Two-mode Rabi model: sixth level of a sector

A doublet (σz = ±1, σ₊ = σ₋† = |↑⟩⟨↓|) couples to untruncated oscillators a and b. In units of a's quantum,
H = a†a + b†b + 0.25σz + 0.2(ab + a†b†)(σ₊ + σ₋).
Enclose the sixth-lowest eigenvalue E among the states that H connects to |0,0,↓⟩ (no quanta in a, none in b).

Bounds are rounded outwards (lower ones down, upper ones up). Gaps come from the printed numbers.

abσ₊ annihilates |0,0,↓⟩, and a†b†σ₊ and a†b†σ₋ alternately generate |0,0,↓⟩, |1,1,↑⟩, |2,2,↓⟩, |3,3,↑⟩, |4,4,↓⟩, …. In this chain d(n) = ⟨n|H|n⟩ and β(n) = ⟨n−1|H|n⟩², counting sites from 0.
|2j,2j,↓⟩: d(2j) = 2j + 2j − 0.25 = 4j − 0.25, β(2j) = 0.04(2j)².
|2j+1,2j+1,↑⟩: d(2j+1) = (2j+1) + (2j+1) + 0.25 = 4j + 2.25, β(2j+1) = 0.04(2j+1)².
Thus d = −0.25, 2.25, 3.75, 6.25, 7.75, 10.25, 11.75, 14.25, … and β = 0, 0.04, 0.16, 0.36, 0.64, 1, 1.44, 1.96, ….

For any weight q > 0, a link can lower the energy by at most qψ(n)² + (β/q)ψ(n−1)², by a completed square. So H ≥ diag R, with R(n) = d(n) − q(n) − β(n+1)/q(n+1) and q(0) = 0. For the tail, q(2j) = 0.2(2j) and q(2j+1) = 0.4(2j+1) give
R(2j) = 4j − 0.25 − 0.2(2j) − 0.1(2j+1) = 3.4j − 0.35,
R(2j+1) = 4j + 2.25 − 0.4(2j+1) − 0.2(2j+2) = 2.8j + 1.45.
Beyond site 10, R(n) ≥ R(11) = 15.45 ≥ x = 9.798, so there the pivots of H − x, eliminated inwards by p(n) = d(n) − x − β(n+1)/p(n+1), are at least q(n). From q(11) = 4.4, rounding down:
p(10): 9.952 − 4.84/4.4 → 8.852
p(9): 8.452 − 4/8.852 → 8
p(8): 5.952 − 3.24/8 → 5.547
p(7): 4.452 − 2.56/5.547 → 3.99
p(6): 1.952 − 1.96/3.99 → 1.46
p(5): 0.452 − 1.44/1.46 → −0.535
p(4): −2.048 + 1/0.535 → −0.179
p(3): −3.548 + 0.64/0.179 → 0.027
p(2): −6.048 − 0.36/0.027 → −19.382
p(1): −7.548 + 0.16/19.382 → −7.54
p(0): −10.048 + 0.04/7.54 → −10.043
With five negative pivots, Sylvester's law of inertia allows at most five levels below x, so E ≥ 9.798.

Cutting the chain after site 10 can only raise each level (Ritz). At x = 9.8, rounding up:
p(10): 9.95 → 9.95
p(9): 8.45 − 4/9.95 → 8.048
p(8): 5.95 − 3.24/8.048 → 5.548
p(7): 4.45 − 2.56/5.548 → 3.989
p(6): 1.95 − 1.96/3.989 → 1.459
p(5): 0.45 − 1.44/1.459 → −0.536
p(4): −2.05 + 1/0.536 → −0.184
p(3): −3.55 + 0.64/0.184 → −0.071
p(2): −6.05 + 0.36/0.071 → −0.979
p(1): −7.55 + 0.16/0.979 → −7.386
p(0): −10.05 + 0.04/7.386 → −10.044
Six are negative, so E < 9.8.

Likewise, with more digits and enough sites to converge, for levels 1 to 7:
level | uncoupled | lower | upper
1 | −0.25 | −0.2662 | −0.2661
2 | 2.25 | 2.1598 | 2.1599
3 | 3.75 | 3.7089 | 3.7090
4 | 6.25 | 5.9899 | 5.9900
5 | 7.75 | 7.7373 | 7.7374
6 | 10.25 | 9.7992 | 9.7993
7 | 11.75 | 11.7662 | 11.7663
Levels 2 and 3 stay at least 1.54 apart.

Levels 5 to 7 have the mean spacing D ≈ 2.01. Each row is a separate certificate, whose pivots keep more digits than the worked ones.
last site kept | lower (pivots) | upper (chain cut there) | gap/D | time
5 | 9.63 | 10.62 | 0.49 | 3 ms
6 | 9.72 | 9.95 | 0.11 | 3 ms
7 | 9.734 | 9.816 | 0.041 | 3 ms
9 | 9.79891 | 9.79933 | 2.1e-4 | 3 ms
10 | 9.7992517 | 9.7992602 | 4.2e-6 | 4 ms
12 | 9.799257306 | 9.799257318 | 6.0e-9 | 4 ms

The uncertified eigenvector's largest weights are 48% on |5,5,↑⟩, 33% on |6,6,↓⟩ and 14% on |4,4,↓⟩, with ⟨a†a⟩ ≈ 5.26, ⟨b†b⟩ ≈ 5.26 and ⟨σz⟩ ≈ 0.062.